The Jordan–Wigner solution of the transverse-field Ising model on a square

Each site has a spin ½ with Pauli matrices X, Y, Z, and a string is a product of these. Enclose the lowest eigenvalue E₀ of
  (a) H = −X₁X₂ − X₂X₃ − X₃X₄ − X₁X₄ − 3Z₁ − 3Z₂ − 3Z₃ − 2Z₄
  (b) H = −X₁X₂ + X₂X₃ + X₃X₄ + X₁X₄ − Z₁ − Z₂ − Z₃ − Z₄
  (c) H = X₁X₂ − 2X₂X₃ + X₃X₄ − 2X₁X₄ − Z₁ − 3Z₂ − Z₃ − 3Z₄

Bounds, including intermediate ones, are rounded outwards (lower ones down, upper ones up). Percentages come from the rounded numbers as printed.

(a) Let aⱼ = Z₁⋯Zⱼ₋₁Xⱼ and bⱼ = Z₁⋯Zⱼ₋₁Yⱼ, which all anticommute and square to 1. The parity Π = Z₁Z₂Z₃Z₄ commutes with H. Then X₁X₂ = ia₂b₁, X₂X₃ = ia₃b₂, X₃X₄ = ia₄b₃, X₁X₄ = −ia₁b₄Π, Z₁ = −ia₁b₁, Z₂ = −ia₂b₂, Z₃ = −ia₃b₃, Z₄ = −ia₄b₄. So H = Σ Mⱼₖ iaⱼbₖ in each sector. Rotating the a's and the b's separately makes M diagonal, so the levels are Σ ±ε over its singular values ε. The level −Σε has Π = sign det M, and each change of a sign flips Π.

For Π = 1, M = [[3, 0, 0, 1], [−1, 3, 0, 0], [0, −1, 3, 0], [0, 0, −1, 2]] and MMᵀ = [[10, −3, 0, 2], [−3, 10, −3, 0], [0, −3, 10, −3], [2, 0, −3, 5]], with characteristic polynomial x⁴ − 35x³ + 419x² − 1970x + 3025. Its roots x = ε² give
  1.75 < ε < 1.76, where it goes from about 4.3 to −5.1
  2.41 < ε < 2.42, where it goes from about −2.0 to 4.7
  3.43 < ε < 3.44, where it goes from about 6.8 to −2.1
  3.77 < ε < 3.78, where it goes from about −15 to 1.5
As det M = 55, no mode need be excited. The lowest level is at least −1.76 − 2.42 − 3.44 − 3.78 = −11.4 and at most −11.360.

For Π = −1, M = [[3, 0, 0, −1], [−1, 3, 0, 0], [0, −1, 3, 0], [0, 0, −1, 2]] and MMᵀ = [[10, −3, 0, −2], [−3, 10, −3, 0], [0, −3, 10, −3], [−2, 0, −3, 5]], with characteristic polynomial x⁴ − 35x³ + 419x² − 1970x + 2809. Its roots x = ε² give
  1.57 < ε < 1.58, where it goes from about 12 to −3.4
  2.73 < ε < 2.74, where it goes from about −3.4 to 1.9
  3.17 < ε < 3.18, where it goes from about 4.5 to −1.5
  3.86 < ε < 3.87, where it goes from about −12 to 23
As det M = 53, the lowest mode must be excited. The lowest level is at least −2.74 − 3.18 − 3.87 + 1.57 = −8.22 and at most −8.180.

So −11.400 ≤ E₀ ≤ −11.360, and the ground state has Π = 1. The term-by-term bound, −15, is 32% deeper than this lower bound.

(b) For Π = 1, M = [[1, 0, 0, −1], [−1, 1, 0, 0], [0, 1, 1, 0], [0, 0, 1, 1]] and MMᵀ = [[2, −1, 0, −1], [−1, 2, 1, 0], [0, 1, 2, 1], [−1, 0, 1, 2]], with characteristic polynomial x⁴ − 8x³ + 20x² − 16x = x(x − 4)(x − 2)². Its roots x = ε² give
  ε² = 4, so ε = 2
  ε² = 2, so ε = √2, twice
  ε² = 0, so ε = 0
As det M = 0, a zero mode fixes the parity at no cost. The lowest level is −√2 − √2 − 2 = −2 − 2√2 ≈ −4.8284.

For Π = −1, M = [[1, 0, 0, 1], [−1, 1, 0, 0], [0, 1, 1, 0], [0, 0, 1, 1]] and MMᵀ = [[2, −1, 0, 1], [−1, 2, 1, 0], [0, 1, 2, 1], [1, 0, 1, 2]], with characteristic polynomial x⁴ − 8x³ + 20x² − 16x + 4 = (x² − 4x + 2)². Its roots x = ε² give
  ε² = 2 − √2, so 0.765 < ε < 0.766, twice
  ε² = 2 + √2, so 1.847 < ε < 1.848, twice
As det M = 2, the lowest mode must be excited. The lowest level is at least −0.766 − 1.848 − 1.848 + 0.765 = −3.697 and at most −3.693.

So E₀ = −2 − 2√2 ≈ −4.8284, and the ground state has Π = 1. The term-by-term bound, −8, is 66% too low.

(c) For Π = 1, M = [[1, 0, 0, 2], [1, 3, 0, 0], [0, −2, 1, 0], [0, 0, 1, 3]] and MMᵀ = [[5, 1, 0, 6], [1, 10, −6, 0], [0, −6, 5, 1], [6, 0, 1, 10]], with characteristic polynomial x⁴ − 30x³ + 251x² − 390x + 169 = (x² − 15x + 13)². Its roots x = ε² give
  ε² = 15/2 − √173/2, so 0.961 < ε < 0.962, twice
  ε² = 15/2 + √173/2, so 3.751 < ε < 3.752, twice
As det M = 13, no mode need be excited. The lowest level is at least −0.962 − 0.962 − 3.752 − 3.752 = −9.428 and at most −9.424.

For Π = −1, M = [[1, 0, 0, −2], [1, 3, 0, 0], [0, −2, 1, 0], [0, 0, 1, 3]] and MMᵀ = [[5, 1, 0, −6], [1, 10, −6, 0], [0, −6, 5, 1], [−6, 0, 1, 10]], with characteristic polynomial x⁴ − 30x³ + 251x² − 390x + 25 = (x² − 15x + 1)(x² − 15x + 25). Its roots x = ε² give
  ε² = 15/2 − √221/2, so 0.258 < ε < 0.259
  ε² = 15/2 + √221/2, so 3.864 < ε < 3.865
  ε² = 15/2 − 5√5/2, so 1.381 < ε < 1.382
  ε² = 15/2 + 5√5/2, so 3.618 < ε < 3.619
As det M = 5, the lowest mode must be excited. The lowest level is at least −1.382 − 3.619 − 3.865 + 0.258 = −8.608 and at most −8.604.

So −9.428 ≤ E₀ ≤ −9.424, and the ground state has Π = 1. The term-by-term bound, −14, is 48% deeper than this lower bound.